A four-state model of the C7–C12 π bond order in 1,4-naphthoquinone, bounded by hand

1,4-Naphthoquinone, C₁₀H₆O₂, has the SMILES O=C1C=CC(=O)c2ccccc12, whose order numbers its heavy atoms. It is held planar, with these (y, z) in Å and their images under y → −y: O1 (2.69, 1.27), C2 (1.46, 1.24), C3 (0.67, 2.49), C7 (−0.70, −0.05), C8 (−1.40, −1.26), C9 (−0.70, −2.47). Hydrogens lie on the outer bisectors, with C–H = 1.09 Å. Take the Coulomb Hamiltonian Ĥ of 8 of its 12 valence π electrons (74 electrons in all are frozen) in 8 orbitals: π₃² π₄² π₅² π₆² of Hartree–Fock (RHF) in 6-31G, and the lowest 4 of the 6 virtual π combinations closest to the STO-3G space. A is the C7–C12 π bond order, ½(u†v + v†u) summed over spin, for their atomic p_x orbitals u and v. Atomic orbitals are the valence STO-3G functions, projected on all valence π orbitals, inactive ones included, and Löwdin-orthogonalized.

Keep only the RHF determinant Φ and the normalized parts π₆² → π₈² of ĤΦ, π₆ → π₉ of AΦ and π₄² → π₇² of ĤΦ. In that order, rounding defines a finite model. With rows separated by semicolons, the energy above Φ's, in 0.01 Eh, is
H = [0, 6, 0, 5; 6, 65, 0, 0; 0, 0, 39, 0; 5, 0, 0, 61],
and A = 0.6171 + 0.01B, with
B = [0, 0, 17, 0; 0, 21, 0, 0; 17, 0, −8, 0; 0, 0, 0, −10].
Enclose ⟨B⟩ in the lowest eigenvector ψ of H, whose eigenvalue is E₀. Bounds are rounded outwards.

The bounds on s² and 2sΔ, and the second proof's energy U, are rounded up before they are used. Widths and the percentage come from the printed numbers.

Without its first row and column, H has Gershgorin discs that start at 65, 39 and 61. By interlacing, its second eigenvalue is at least β = 39. The discs of B give −25 ≤ B ≤ 21. A trial vector with mean energy U and variance σ² is within an angle of ψ whose sine s obeys s² ≤ σ²/(σ² + (β − U)²). If B has mean b and variance Δ² in it, splitting ψ along and across it gives b − 2sΔ − s²(b + 25) ≤ ⟨B⟩ ≤ b + 2sΔ + s²(21 − b).

Φ itself has U = b = 0, σ² = 6² + 5² = 61 and Δ² = 17² = 289. So s² ≤ 61/(61 + 39²) ≈ 0.0386, 2sΔ ≤ 6.68, and ⟨B⟩ lies in [−8, 8].

First-order perturbation theory gives (1, −6/65, 0/39, −5/61), and 20 times that rounds to v = (20, −2, 0, −2). Then v·v = 408, Hv = (−22, −10, 0, −22) and Bv = (0, −42, 340, 20), so U = −376/408 ≈ −0.92157, σ² = 1068/408 − U² ≈ 1.7684, b = 44/408 ≈ 0.108 and Δ² = 117764/408 − b² ≈ 288.6. So s² ≤ 1.7684/(1.7684 + 39.922²) ≈ 0.00111, 2sΔ ≤ 1.14, and ⟨B⟩ lies in [−1.1, 1.3].

Correcting each entry but the first by its residual over H_ii − U gives (20, −2 + 11.8/65.9, 0/39.9, −2 + 23.8/61.9), and 5 times that rounds to v = (100, −9, 0, −8). Then v·v = 10145, Hv = (−94, 15, 0, 12) and Bv = (0, −189, 1700, 80), so U = −9631/10145 ≈ −0.94933465, σ² = 9205/10145 − U² ≈ 0.0061072, b = 1061/10145 ≈ 0.105 and Δ² = 2932121/10145 − b² ≈ 289.0. So s² ≤ 0.0061072/(0.0061072 + 39.949²) ≈ 3.83×10⁻⁶, 2sΔ ≤ 0.0666, and ⟨B⟩ lies in [0.03, 0.18].

A second proof needs no gap. If H + λB − L is positive, its mean in ψ gives λ⟨B⟩ ≥ L − E₀ ≥ L − U, with U = −0.94933 from the last v. Each L is just under the lowest eigenvalue of H + λB, found numerically, at the best of 12 round λ of each sign. For λ = 0.005 and L = −0.94908 that matrix is [0.94908, 6, 0.085, 5; 6, 66.05408, 0, 0; 0.085, 0, 39.90908, 0; 5, 0, 0, 61.89908]. Eliminating from the last row up, exactly but shown rounded, leaves [0.545197, 6, 0.085; 6, 66.05408, 0; 0.085, 0, 39.90908], then [0.545016, 6; 6, 66.05408], and finally 0.545016 − 6²/66.05408 ≈ 8×10⁻⁶. All pivots are positive, so ⟨B⟩ ≥ (−0.94908 + 0.94933)/0.005 = 0.05.

For λ = −0.005 and L = −0.95015 that matrix is [0.95015, 6, −0.085, 5; 6, 65.84515, 0, 0; −0.085, 0, 39.99015, 0; 5, 0, 0, 62.00015]. Eliminating from the last row up, exactly but shown rounded, leaves [0.546925, 6, −0.085; 6, 65.84515, 0; −0.085, 0, 39.99015], then [0.546744, 6; 6, 65.84515], and finally 0.546744 − 6²/65.84515 ≈ 7×10⁻⁶. All pivots are positive, so ⟨B⟩ ≤ (−0.95015 + 0.94933)/(−0.005) = 0.164.

The second proof's interval is 1.3 times narrower than the first proof's best. Together they put ⟨B⟩ in [0.05, 0.164], and this model's ⟨A⟩ in [0.6176, 0.61874]. Diagonalization (uncertified) gives E₀ = −0.94943, a second eigenvalue of 39.0 against β = 39, and ⟨B⟩ = 0.107, of whose size the width is 107%. With all ¹A₁ states of these orbitals, ⟨A⟩ would be 0.603; the bounds cover neither the truncation nor the rounding.